Moment bounds for two spin-1 ions joined by two ligands at 100°

The cluster has eight orbitals and 12 electrons, with model parameters in eV:
- ions A and B: orbitals d₁ and d₂ at ε = −10; U = 8, J = 1
- ligands L and M: orbitals x and y at ε = −6; U = 3, J = 0.6
Each atom has Σ εᵢnᵢ + U Σ nᵢ↑nᵢ↓, plus Kanamori's (U − 5J/2)nᵢnⱼ − 2J Sᵢ·Sⱼ + J(c†ᵢ↑c†ᵢ↓cⱼ↓cⱼ↑ + h.c.) for each pair of its orbitals. The hopping −t Σσ (c†ᵢσ cⱼσ + h.c.) has t = 0.46 for A(d₁)–L(x) and A(d₁)–M(x); t = −0.46 for B(d₁)–L(x) and B(d₁)–M(x); t = 0.39 for A(d₁)–L(y), B(d₁)–L(y), A(d₁)–M(y) and B(d₁)–M(y); t = −0.1 for A(d₁)–B(d₁).

E(S) is this finite model's lowest energy with total spin S, measured from −54 eV, the rounded minimum without hopping. Do high-degree operators on single atoms or bilinears between atoms give the better lower bound?

Bounds are rounded outwards (lower ones down, upper ones up). Gaps and percentages come from the printed numbers, and those marked ≤ are rounded up.

Writing n(s) for n electrons with spin s, the interacting atoms have these lowest energies at and near their fillings:
- A and B: 1(1/2) at −10; 2(0) at −13; 2(1) at −15; 3(1/2) at −11
- L and M: 2(0) at −9.6; 2(1) at −10.8; 3(1/2) at −12; 4(0) at −12

Without hopping, a lowest state has 2(1) on A, 4(0) on L, 4(0) on M and 2(1) on B, at −15 − 12 − 12 − 15. With it, numerical eigenvectors give E(0) ≤ −0.34847, E(1) ≤ −0.34854 and E(2) ≤ −0.34868. For certified lower bounds we minimize ⟨H⟩ over symmetric moments that make ⟨X†Y⟩ positive semidefinite for X and Y in one list for the whole cluster, in a state annihilated by Σnᵢ − 12, by the total Sᶻ − S and S⁺, and by operators that lead to an impossible sector. The list always has 1, c, c† and the bilinears within each atom.

One route adds the bilinears between atoms, which gives the D, Q and G conditions. The other makes each interacting atom's density matrix positive, and adds the spin-½ parts of its cubic operators c†cc and quintic ones c†c†ccc, with adjoints, in which just one orbital, a hopping one, appears an odd number of times. For example, with A's orbitals numbered in order, the commutator of c₁↑ with that atom's energy is −10c₁↑ + 8n₁↓c₁↑ + 5n₂↑c₁↑ + 6n₂↓c₁↑ − S⁻₂c₁↓ + c†₁↓c₂↓c₂↑. Spin dressing adds Sᶻc↑ + S⁻c↓, with an ion's spin and another atom's hopping electron.

constraints | moments for each S | seconds | E(0) ≥ | E(1) ≥ | E(2) ≥ | gap/|E(1)|
atomic density matrices | 111, 225, 225 | 0.5 | −0.495 | −0.4355 | −0.34952 | 25%
those + cubic | 283, 569, 569 | 2.3 | −0.3620 | −0.3594 | −0.34870 | 3.1%
those + cubic + quintic | 679, 1361, 1361 | 15 | −0.3606 | −0.3583 | −0.34870 | 2.8%
DQG | 289, 696, 696 | 3.0 | −0.34857 | −0.34856 | −0.34870 | ≤0.01%
DQG + atomic density matrices | 299, 713, 713 | 7.9 | −0.34856 | −0.34856 | −0.34869 | ≤0.01%
both routes | 811, 1737, 1737 | 47 | −0.34854 | −0.34855 | −0.34869 | ≤0.01%
both + spin dressing | 998, 2137, 2137 | 84 | −0.34851 | −0.34855 | −0.34869 | ≤0.01%

For the triplet, which hopping takes down to −0.349 eV, DQG ends within 0.02 meV, while the atomic route leaves 9.76 meV. These are some uncertified optimal moments for S = 1, each rounded on its own, where a hop is Σσ (c†c + h.c.).

mean of | first row | with cubic | DQG | last row | trial state, symmetrized
electrons in A(d₁) | 1.000 | 1.024 | 1.040 | 1.040 | 1.040
electrons in A(d₂) | 1.041 | 1.018 | 1.000 | 1.000 | 1.000
electrons in L(x) | 1.987 | 1.976 | 1.977 | 1.977 | 1.977
electrons in L(y) | 1.972 | 1.982 | 1.983 | 1.983 | 1.983
electrons in B(d₁) | 1.000 | 1.024 | 1.040 | 1.040 | 1.040
electrons in B(d₂) | 1.041 | 1.018 | 1.000 | 1.000 | 1.000
spin squared on A | 1.947 | 1.946 | 1.950 | 1.950 | 1.950
spin squared on B | 1.947 | 1.946 | 1.950 | 1.950 | 1.950
hop A(d₁)–L(x) | 0.111 | 0.211 | 0.207 | 0.207 | 0.207
hop A(d₁)–L(y) | 0.294 | 0.194 | 0.182 | 0.182 | 0.182
hop A(d₁)–B(d₁) | −1.052 | −0.100 | −0.034 | −0.034 | −0.034
hop L(x)–B(d₁) | −0.111 | −0.211 | −0.207 | −0.207 | −0.207
spin product of A and B | −0.957 | −0.955 | −0.961 | −0.961 | −0.961

Scaling every hopping changes the comparison as follows, leaving out S = 2 (within 1 meV throughout).

S | factor | E(S) ≤ | with cubic | gap | DQG | gap
0 | 0.25 | −0.022828 | −0.02307 | 1.1% | −0.022859 | ≤0.14%
0 | 0.5 | −0.090348 | −0.0919 | 1.7% | −0.090413 | 0.072%
0 | 2 | −1.2467 | −1.379 | 11% | −1.2489 | 0.18%
0 | 4 | −4.0574 | −4.773 | 18% | −4.1108 | 1.3%
1 | 0.25 | −0.022780 | −0.02304 | 1.1% | −0.022782 | ≤0.01%
1 | 0.5 | −0.090237 | −0.0917 | 1.6% | −0.090239 | ≤0.01%
1 | 2 | −1.24907 | −1.3422 | 7.5% | −1.24917 | ≤0.01%
1 | 4 | −3.9977 | −4.564 | 14% | −4.0213 | 0.59%